Two-sided bounds on the ionization energies of spiropentane

Spiropentane, C₅H₈, has the SMILES C1CC12CC2, whose order numbers its heavy atoms. The conformer taken has these (x, y, z) in Å and their images under x → −x and y → −y: C1 (0.76, 0, 1.27), C3 (0, 0, 0), C4 (0, 0.76, −1.27), H on C1 (1.27, 0.91, 1.58), H on C4 (−0.91, 1.27, −1.58). Ĥ is the Coulomb Hamiltonian of 10 electrons (28 more are frozen) in 8 orbitals: 2a₂² 8a₁² 4b₁² 4b₂² 9a₁² of Hartree–Fock (RHF) in cc-pVDZ, and the span of their 3 most occupied MP2 natural virtuals. Its rounded integrals define a finite-basis problem, not the continuum one. Energies are in eV, with totals counted from E(RHF) = −193.931 Eh. The Fock levels are 2a₂ −13.62 (54% on H), 8a₁ −13.28, 4b₁ −11.18, 4b₂ −11.18, 9a₁ −10.58, 5b₁ 12.62, 5b₂ 12.62 and 10a₁ 18.03. Percentages are uncertified weights of orbitals on atoms (all H together) and, below, of vectors in excitations i → a of the RHF determinant (only the largest are listed).

ψ is the lowest of 318 ¹A₁ states (in C₂v). Bound the vertical ionization energies I₁ ≤ I₂ ≤ …, counted within each symmetry, to ²A₁, ²B₂ and ²A₂ states of C₅H₈⁺ in the same orbitals, with trial spaces of up to n + 1 holes and n particles (1h, 2h1p, …) and sharp floors under higher levels. Bounds are rounded outwards. Widths are taken from the printed bounds; other table entries, intermediate steps and diagnostics use unrounded values.

As exceptions, the intervals for I + ε and comparisons between bounds come from the printed numbers. In the tables, the Ritz value θ₁ is an upper bound, and so is rounded up.

A converged Temple bound fixes ψ's energy at −0.7745. Counted from there, Ritz values θ_j are upper bounds on I_j. Let W be the Gram matrix of their residuals, with W₁₁ = σ₁². Let β_m be level m + 1, rounded down after an untimed diagonalization and proved by a Cholesky factorization, so that I_(m+1) ≥ β_m. If θ_m < β_m, the eigenvalues of the m×m matrix θ_j δ_jk − W_jk/√((β_m − θ_j)(β_m − θ_k)) are lower bounds on I₁ to I_m (Lehmann; Temple for m = 1).

²A₁ has 594 states, beginning with 96% 9a₁ hole, 95% 8a₁ hole, 44% 4b₁ 9a₁ → 5b₁ and 45% 4b₂ 9a₁ → 5b₂, and β₁ = 13.01, β₂ = 24.63 and β₃ = 24.73. The bare 9a₁ hole has θ = 10.579 + 0.775, and 36% of its variance is from 2h1p terms; its largest part is 15% 8a₁ 9a₁ → 10a₁. At 2h1p, θ₁ = 10.866, θ₂ = 13.590, W₁₁ = 15.81, W₂₂ = 18.44 and |W₁₂| = 0. Temple gives I₁ ≥ 10.866 − 15.81/(13.01 − 10.866) ≈ 3.49. For m = 2 the diagonal is 10.866 − 15.81/13.764 = 9.72 and 13.590 − 18.44/11.040 = 11.92, so I₁ ≥ 9.71 and I₂ ≥ 11.91.
space | size | ms | θ₁ | σ₁ | I₁ ≥ (m = 1) | I₁ ≥ (m = 2) | I₁ ≥ (m = 3) | I₂ without β₁
1h | 2 | 1 | 11.36 | 5.16 | −4.71 | 9.34 | – | [11.55, 14.06]
2h1p | 21 | 1 | 10.87 | 3.98 | 3.49 | 9.71 | – | [11.91, 13.60]
3h2p | 120 | 2 | 10.414 | 0.923 | 10.085 | 10.353 | – | [12.949, 13.032]
4h3p | 323 | 7 | 10.402 | 0.479 | 10.313 | 10.385 | 10.385 | [12.991, 13.018]
5h4p | 512 | 19 | 10.3980 | 0.0670 | 10.3962 | 10.3976 | 10.3976 | [13.0123, 13.0127]
At 1h, m = 2 is 8.0 times as tight as Temple.

²B₂ has 588 states, beginning with 96% 4b₂ hole, 65% 9a₁² → 5b₂, 89% 4b₁ 4b₂ → 5b₁ and 70% 4b₂² → 5b₂, and β₁ = 23.42, β₂ = 25.00 and β₃ = 25.28. The bare 4b₂ hole has θ = 11.183 + 0.775, and 26% of its variance is from 2h1p terms; its largest part is 15% 4b₁ 4b₂ → 5b₁. At 2h1p, Temple gives I₁ ≥ 11.555 − 4.406²/(23.42 − 11.555) ≈ 9.91.
space | size | ms | θ₁ | σ₁ | I₁ ≥ (m = 1) | I₁ ≥ (m = 2) | I₁ ≥ (m = 3)
1h | 1 | 1 | 11.96 | 5.31 | 9.50 | – | –
2h1p | 20 | 1 | 11.56 | 4.41 | 9.91 | 10.00 | –
3h2p | 117 | 2 | 10.963 | 0.948 | 10.890 | 10.893 | –
4h3p | 320 | 7 | 10.953 | 0.621 | 10.921 | 10.924 | 10.925
5h4p | 506 | 18 | 10.9464 | 0.0576 | 10.9461 | 10.9461 | 10.9461

²A₂ has 582 states, beginning with 97% 2a₂ hole, 33% 4b₁ 9a₁ → 5b₂, 32% 4b₂ 9a₁ → 5b₁ and 38% 2a₂ 4b₂ → 5b₂, and β₁ = 23.00, β₂ = 23.17 and β₃ = 26.74. The bare 2a₂ hole has θ = 13.618 + 0.775, and 4.3% of its variance is from 2h1p terms; its largest part is 10% 2a₂ 4b₂² → 5b₂². At 2h1p, Temple gives I₁ ≥ 14.312 − 5.054²/(23.00 − 14.312) ≈ 11.37.
space | size | ms | θ₁ | σ₁ | I₁ ≥ (m = 1) | I₁ ≥ (m = 2) | I₁ ≥ (m = 3)
1h | 1 | 0.8 | 14.40 | 5.21 | 11.23 | – | –
2h1p | 19 | 1 | 14.32 | 5.05 | 11.37 | – | 12.25
3h2p | 116 | 2 | 13.555 | 0.937 | 13.461 | – | 13.488
4h3p | 317 | 7 | 13.550 | 0.787 | 13.484 | 13.485 | 13.502
5h4p | 503 | 16 | 13.5406 | 0.0681 | 13.5401 | 13.5401 | 13.5402
At 2h1p, m = 3 is 1.4 times as tight as Temple.

The best bounds, including those from β, compare with Koopmans' theorem (ε is the Fock level, as rounded) as follows, for the distinct tabulated levels enclosed to within 2 eV:
state | largest part | I | width/I | Koopmans' −ε | I + ε
1 ²A₁ | 96% 9a₁ hole | [10.3976, 10.3980] | 0.0038% | 10.58 | [−0.1824, −0.1820]
1 ²B₂ | 96% 4b₂ hole | [10.9461, 10.9464] | 0.0027% | 11.18 | [−0.2339, −0.2336]
2 ²A₁ | 95% 8a₁ hole | [13.0123, 13.0127] | 0.0031% | 13.28 | [−0.2677, −0.2673]
1 ²A₂ | 97% 2a₂ hole | [13.5402, 13.5406] | 0.0030% | 13.62 | [−0.0798, −0.0794]